Ring puckering of 2-isoxazoline

Let x measure the puckering of the five-membered ring in 2-isoxazoline (SMILES C1=NOCC1), as mass-weighted distance from planarity along a relaxed path, in units of 1.4 √u Å. In cm⁻¹, on the whole line,

H = −8.6 d²/dx² + V, V = −468.2x² + 313.8x⁴.

V was fitted to MP2/def2-TZVP energies for |x| ≤ 1.4 (rms error 3 cm⁻¹); the rounded numbers define H. Bound the lowest even and odd levels, E₀ and E₁, and their difference δ. All claims are about this model, not about experiment.

Bounds, including derived ones and any figure marked "at most", are rounded outwards (lower ones down, upper ones up). Widths, ratios and the percentage come from the printed numbers.

V has minima of −174.64 at x = ±0.864, with harmonic quantum 179.5. A tangent to V as a function of x² is an oscillator that lies under it:

V ≈ −177.46 + 3.7552x² + 313.8(x² − 0.752)².

Dropping the last term gives E₀ ≥ −171.8, from −177.46 + √(8.6·3.7552). That falls short of the best upper bound below by 96% of the zero-point energy, 80.30. The tangent at x² = 0.795 gives E₁ ≥ −149.6, from −198.33 + 3√(8.6·30.742).

Bazley and Fox keep part of what was dropped: R² ≥ RPR for any projector P. For that take

V = −1660.002 + 975.28x² + 313.8(x² − 2.3)².

Its oscillator has states |n⟩ at −1660.002 + 91.5828(2n + 1), and R = x² − 2.3 has ⟨n|R|n⟩ = 0.04695(2n + 1) − 2.3 and ⟨n + 2|R|n⟩ = 0.04695√((n + 1)(n + 2)). The rest of V is 313.8R². With P on the first N states of a given parity, only finitely many levels move. For N = 1, R|0⟩ = −2.253|0⟩ + 0.0664|2⟩, so the even block is

[24.5, −46.9; −46.9, −1200.7],

with lowest eigenvalue at least −1203; the first unmoved even level is −835.8. The smaller of the two bounds E₀, and is still below the tangent bound. Upper ends in the table are Ritz values in the same N + 1 states.

N | E₀ | E₁ | δ | width/final δ | time
1 | [−1203, −22] | [−1021, −13] | [−999, 1190] | 450 | 7 ms
2 | [−839, −58] | [−659, −62] | [−601, 777] | 280 | 7 ms
4 | [−146, −92] | [−91.0, −89.1] | [1, 57] | 12 | 9 ms
6 | [−94.49, −94.33] | [−89.556, −89.493] | [4.77, 5.00] | 0.048 | 9 ms
8 | [−94.33819, −94.33780] | [−89.49812, −89.49767] | [4.83968, 4.84052] | 0.00017 | 10 ms
10 | [−94.3378232, −94.3378214] | [−89.4977107, −89.4977069] | [4.8401107, 4.8401163] | 1.2×10⁻⁶ | 10 ms

The two brackets separate at N = 4. At N = 4 the lower bound on E₀ is off by at most 52 and the upper one by at most 2.4. The last row also gives E₂ in [20.094750, 20.094758] and E₃ in [76.698176, 76.698200]. Since E₀ < V(0) = 0, the ground state of 2-isoxazoline dips at planarity; the higher eigenvalues of the last row's matrices show that exactly 2 levels lie below the barrier. The splitting is 145.10 to 145.11 GHz. E₃ − E₂ is 12 times δ. The semiclassical estimate 179.5·exp(−2.221)/√(eπ) = 6.66, with the barrier integral at the harmonic level, is 1.38 times δ.

With the same V and other masses, and R chosen afresh for each:

change | kinetic coefficient | N | E₀ | δ | lower end/4.8401107
D for H throughout | 6.07 | 10 | [−104.908, −104.907] | [1.7506, 1.7507] | 0.362
T for H throughout | 4.78 | 10 | [−111.808, −111.807] | [0.77636, 0.77639] | 0.160

Gaps and ratios use the printed bounds unless stated. Intermediate decimals and uncertified values are each rounded from full precision. The final bounds are the row N = 10, and the worked block is the row N = 1.